Magnetization curves of an Ising model on the triangular lattice, with J₁, J₂, J₃ and J₄

The infinite triangular lattice consists of the integer points (x, y), with metric R² = x² + xy + y². Each site has a spin σ = ±1, and H = Σ J σᵢσⱼ, counting each pair once, with couplings labelled by symmetry class.

class | R² | example | pairs per site
1 | 1 | (0,0) to (1,0) | 3
2 | 3 | (0,0) to (1,1) | 3
3 | 4 | (0,0) to (2,0) | 3
4 | 7 | (0,0) to (2,1) | 6

Bound the least energy per site E₀ at each magnetization M from 0 to 1, for (J₁, J₂, J₃, J₄) = (2, −1, 1, 1), (4, 3, 1, −1), (6, 2, 1, 1) and (−4, 1, 1, 1).

With spatial averages M = ⟨σ⟩ and C = ⟨σᵢσⱼ⟩, the energy per site is E = 3J₁C₁ + 3J₂C₂ + 3J₃C₃ + 6J₄C₄. An inequality that holds in every state of a small cluster can be averaged over all the cluster's symmetry images. That makes it a linear constraint on these moments in any configuration, periodic or not. Below, a, b, c, … are the values on a cluster's sites, in order, and brackets give the classes of their pairs. Coexisting domains of two structures attain the chord between their points (M, E). Kanamori's method proves a chord to be E₀ by writing E minus the chord as a sum of nonnegative terms.

For (2, −1, 1, 1), E = 6C₁ − 3C₂ + 3C₃ + 6C₄. A search of periodic cells suggests these structures, with moments (M, C₁, C₂, C₃, C₄):
I: σ = +1 only where x − y ≡ 0 mod 3 (3-site √3×√3 cell); (−1/3, −1/3, 1, −1/3, −1/3); E = −8
II: σ = −1 only where x − y ≡ 0 mod 3 (3-site √3×√3 cell); (1/3, −1/3, 1, −1/3, −1/3); E = −8
III: σ = +1 everywhere; (1, 1, 1, 1, 1); E = 12

On the equilateral triangle a (3,0), b (0,1), c (1,3) [all pairs in class 4], ⟨(a+b+c)²⟩ = 3 + 6C₄ ≥ 1, as the sum is odd, so L₁ = 1 + 3C₄ ≥ 0.
On the equilateral triangle a (0,0), b (2,0), c (0,2) [all pairs in class 3], (a+b+c)² ≥ 1 gives L₂ = 1 + 3C₃ ≥ 0.
On (0,0), (1,0), (0,1) [all pairs in class 1], (a+b+c)² ≥ 1 gives L₃ = 1 + 3C₁ ≥ 0.
Chord I–II is exact, as E + 8 = 2L₁ + L₂ + 2L₃ + 3(1 − C₂) ≥ 0.
On (0,0), (2,1) [in class 4], L₄ = ⟨(1−a)(1−b)⟩ = 1 − 2M + C₄ ≥ 0.
On (0,0), (2,0) [in class 3], L₅ = ⟨(1−a)(1−b)⟩ = 1 − 2M + C₃ ≥ 0.
On (0,0), (1,0) [in class 1], L₆ = ⟨(1−a)(1−b)⟩ = 1 − 2M + C₁ ≥ 0.
Chord II–III is exact, as E − (30M − 18) = 6L₄ + 3L₅ + 6L₆ + 3(1 − C₂) ≥ 0.

So in a field, with energy E − hM, M = 1/3 for 0 < h < 30 and M = 1 for h > 30. A linear program at fixed M also bounds E₀, starting from the range that the one-site moment leaves each term alone (Fréchet's inequalities). At the M of II these already give E₀ ≥ −8, which it attains. The L add nothing there.

For (4, 3, 1, −1), E = 12C₁ + 9C₂ + 3C₃ − 6C₄. The candidates are:
IV: σ = +1 only where 2x − y ≡ 0, 2, 4 mod 7 (7-site √7×√7 cell); (−1/7, −1/7, −1/7, −1/7, 3/7); E = −6
V: σ = −1 only where 2x − y ≡ 0, 1, 5 mod 7 (7-site √7×√7 cell); (1/7, −1/7, −1/7, −1/7, 3/7); E = −6
VI: σ = −1 only where 2x − y ≡ 0, 1 mod 7 (7-site √7×√7 cell); (3/7, 1/21, 1/21, 1/21, 11/21); E = −2
VII: σ = −1 only where 2x − y ≡ 0 mod 7 (7-site √7×√7 cell); (5/7, 3/7, 3/7, 3/7, 5/7); E = 6
III: M = 1, E = 18

On (1,0), (3,1), (0,2) [ac in class 2; ab, bc in 4], (a−b+c)² ≥ 1 gives L₇ = 1 + C₂ − 2C₄ ≥ 0.
On the centred hexagon a (1,0), b (2,0), c (0,1), d (1,1), e (2,1), f (0,2), g (1,2) [ab, ac, ad, bd, be, cd, cf, de, df, dg, eg, fg in 1; ae, af, bc, bg, cg, ef in 2; ag, bf, ce in 3], ⟨(a+b+c+d+e+f+g)²⟩ = 7 + 24C₁ + 12C₂ + 6C₃ ≥ 1, so L₈ = 1 + 4C₁ + 2C₂ + C₃ ≥ 0.
Chord IV–V is exact, as E + 6 = 3L₇ + 3L₈ ≥ 0.
On the sites of L₈, ⟨(a+b+c+d+e+f+g−2)²⟩ = 11 − 28M + 24C₁ + 12C₂ + 6C₃ ≥ 1, so L₉ = 5 − 14M + 12C₁ + 6C₂ + 3C₃ ≥ 0.
Chord V–VI is exact, as E − (14M − 8) = 3L₇ + L₉ ≥ 0.
On the sites of L₈, ⟨(a+b+c+d+e+f+g−4)²⟩ = 23 − 56M + 24C₁ + 12C₂ + 6C₃ ≥ 1, so L₁₀ = 11 − 28M + 12C₁ + 6C₂ + 3C₃ ≥ 0.
Chord VI–VII is exact, as E − (28M − 14) = 3L₇ + L₁₀ ≥ 0.
On (0,0), (1,1) [in class 2], L₁₁ = ⟨(1−a)(1−b)⟩ = 1 − 2M + C₂ ≥ 0.
Chord VII–III is exact, as E − (42M − 24) = 3L₅ + 12L₆ + 3L₇ + 6L₁₁ ≥ 0.
So M = 1/7 for 0 < h < 14, M = 3/7 for 14 < h < 28, M = 5/7 for 28 < h < 42 and M = 1 for h > 42. At M = 1/7 the linear program's bound, with Fréchet's inequalities always kept, drops from −6 to −78/7 without L₇. No other single L matters there.

For (6, 2, 1, 1), E = 18C₁ + 6C₂ + 3C₃ + 6C₄. The candidates are:
VIII: σ = −1 only where y ≡ 0 mod 2 (2-site cell); (0, −1/3, −1/3, 1, −1/3); E = −7
II: M = 1/3, E = −3
IX: σ = −1 only at (0,0), with periods (2,0), (0,2) (4-site 2×2 cell); (1/2, 0, 0, 1, 0); E = 3
X: σ = −1 only at (0,0), (0,2), with periods (2,2), (−2,4) (12-site 2√3×2√3 cell); (2/3, 1/3, 1/3, 2/3, 1/3); E = 12
XI: σ = −1 only at (0,0), with periods (3,0), (0,3) (9-site 3×3 cell); (7/9, 5/9, 5/9, 5/9, 5/9); E = 55/3
III: M = 1, E = 33

On a (1,−1), b (0,0), c (1,0), d (2,0), e (3,0), f (0,1), g (1,1), k (2,1), l (0,2), add these lines, whose means follow the arrows:
  −(a + b + d + e + k + l) − 2(c + f + g) → −12M
  2(cf + cg + fg) + ab + ac + bc + bf + cd + de + dg + dk + ek + fl + gk + gl → 18C₁
  af + bg + ck + cl + df + eg → 6C₂
  ag + ce + fk → 3C₃
  ae + ak + al + bk + ef + el → 6C₄
Over 2⁹ states the least sum is −7, so L₁₂ = 7 − 12M + 18C₁ + 6C₂ + 3C₃ + 6C₄ ≥ 0.
Chord VIII–II is exact, as E − (12M − 7) = L₁₂ ≥ 0.
On a (2,0), b (3,0), c (0,1), d (0,2), e (1,3) [ab, cd in 1; ac, de in 2; ad in 3; ae, bc, bd, be, ce in 4], ⟨(a+b+c+d+e−2)²⟩ = 9 − 20M + 4C₁ + 4C₂ + 2C₃ + 10C₄ ≥ 1, so L₁₃ = 4 − 10M + 2C₁ + 2C₂ + C₃ + 5C₄ ≥ 0.
On a (0,0), b (1,0), c (2,0), d (0,1), e (1,1) [ab, ad, bc, bd, be, ce, de in 1; ae, cd in 2; ac in 3], ⟨(a+b+c+d+e−2)²⟩ = 9 − 20M + 14C₁ + 4C₂ + 2C₃ ≥ 1, so L₁₄ = 4 − 10M + 7C₁ + 2C₂ + C₃ ≥ 0.
Chord II–IX is exact, as E − (36M − 15) = 3L₆ + (6/5)L₁₃ + (9/5)L₁₄ ≥ 0.
On a (2,−1), b (−1,0), c (0,0), d (1,0), e (−1,1), f (0,1), g (1,1), k (0,2) [ad, bc, be, cd, ce, cf, df, dg, ef, fg, fk, gk in 1; ac, ag, bf, cg, de, dk, ek in 2; af, bd, ck, eg in 3; ab, ae, ak, bg, bk in 4], ⟨(a+b+c+d+e+f+g+k−5)²⟩ = 33 − 80M + 24C₁ + 14C₂ + 8C₃ + 10C₄ ≥ 1, so L₁₅ = 16 − 40M + 12C₁ + 7C₂ + 4C₃ + 5C₄ ≥ 0.
Chord IX–X is exact, as E − (54M − 24) = (9/4)L₄ + 9L₆ + (3/4)L₁₁ + (3/4)L₁₅ ≥ 0.
On a (2,−1), b (0,0), c (1,0), d (2,0), e (−1,1), f (0,1), g (1,1), k (0,2), l (1,2) [ac, ad, bc, be, bf, cd, cf, cg, dg, ef, fg, fk, gk, gl, kl in 1; ab, ag, bg, ce, ck, df, dl, ek, fl in 2; af, bd, bk, cl, dk, eg in 3; ae, ak, al, bl, de, el in 4], ⟨(a+b+c+d+e+f+g+k+l−6)²⟩ = 45 − 108M + 30C₁ + 18C₂ + 12C₃ + 12C₄ ≥ 1, so L₁₆ = 22 − 54M + 15C₁ + 9C₂ + 6C₃ + 6C₄ ≥ 0.
Chord X–XI is exact, as E − (57M − 26) = 3L₄ + (21/2)L₆ + (3/2)L₁₁ + (1/2)L₁₆ ≥ 0.
Chord XI–III is exact, as E − (66M − 33) = 6L₄ + 3L₅ + 18L₆ + 6L₁₁ ≥ 0.
So M = 0 for 0 < h < 12, M = 1/3 for 12 < h < 36, M = 1/2 for 36 < h < 54, M = 2/3 for 54 < h < 57, M = 7/9 for 57 < h < 66 and M = 1 for h > 66.

For (−4, 1, 1, 1), E = −12C₁ + 3C₂ + 3C₃ + 6C₄. The candidates are:
XII: σ = −1 only where y ≡ 0, 1 mod 4 (4-site cell); (0, 1/3, −1/3, −1/3, −1/3); E = −8
XIII: σ = −1 only where y ≡ 0, 1 mod 5 (5-site cell); (1/5, 7/15, −1/15, −1/15, −1/3); E = −8
XIV: σ = −1 only at (0,−1), (1,−1), (−1,0), (0,0), (1,0), (−1,1), (0,1), with periods (5,0), (0,5) (25-site 5×5 cell); (11/25, 13/25, 1/5, 1/25, −3/25); E = −156/25
III: M = 1, E = 0

On (0,0), (1,0), (2,0) [ab, bc in 1; ac in 3], (a−b+c)² ≥ 1 gives L₁₇ = 1 − 2C₁ + C₃ ≥ 0.
On (0,0), (1,0), (1,1) [ab, bc in 1; ac in 2], (a−b+c)² ≥ 1 gives L₁₈ = 1 − 2C₁ + C₂ ≥ 0.
Chord XII–XIII is exact, as E + 8 = 2L₁ + 3L₁₇ + 3L₁₈ ≥ 0.
On a (1,−1), b (−2,0), c (0,0), d (0,1) [ac, cd in 1; ad in 2; bc in 3; ab, bd in 4], ⟨(a+b−c+d−1)²⟩ = 5 − 4M − 4C₁ + 2C₂ − 2C₃ + 4C₄ ≥ 1, so L₁₉ = 2 − 2M − 2C₁ + C₂ − C₃ + 2C₄ ≥ 0.
On a (1,−1), b (0,0), c (1,0), d (2,0), e (−1,1), f (0,1), g (1,1), k (0,2), add:
  −(a + d + e + k) → −4M
  −(ab + ac + bc + be + bf + cd + cg + dg + ef + fg + fk + gk) − 2cf → −14C₁
  af + ce + ck + df → 4C₂
  ae + ag + bd + bk + dk + eg → 6C₃
Over 2⁸ states the least sum is −8, so L₂₀ = 4 − 2M − 7C₁ + 2C₂ + 3C₃ ≥ 0.
On a cluster of 18 sites, optimized weights (not listed), checked on all 2¹⁸ states, give L₂₁ = 49 − 58M − 32C₁ + 5C₂ + 2C₃ + 66C₄ ≥ 0.
Chord XIII–XIV is exact, as E − ((22/3)M − 142/15) = (13/15)L₁₇ + (4/5)L₁₉ + (14/15)L₂₀ + (1/15)L₂₁ ≥ 0.
Chord XIV–III is exact, as E − ((78/7)M − 78/7) = (24/7)L₄ + (12/7)L₁₇ + (9/7)L₁₉ + (6/7)L₂₀ ≥ 0.
So M = 1/5 for 0 < h < 22/3, M = 11/25 for 22/3 < h < 78/7 and M = 1 for h > 78/7. At M = 0 the linear program's bound drops from −8 to −102/11 without L₁, −10 without L₁₇ and −62/7 without L₁₈. No other single L matters there.

The searches whose results were kept took 2 s.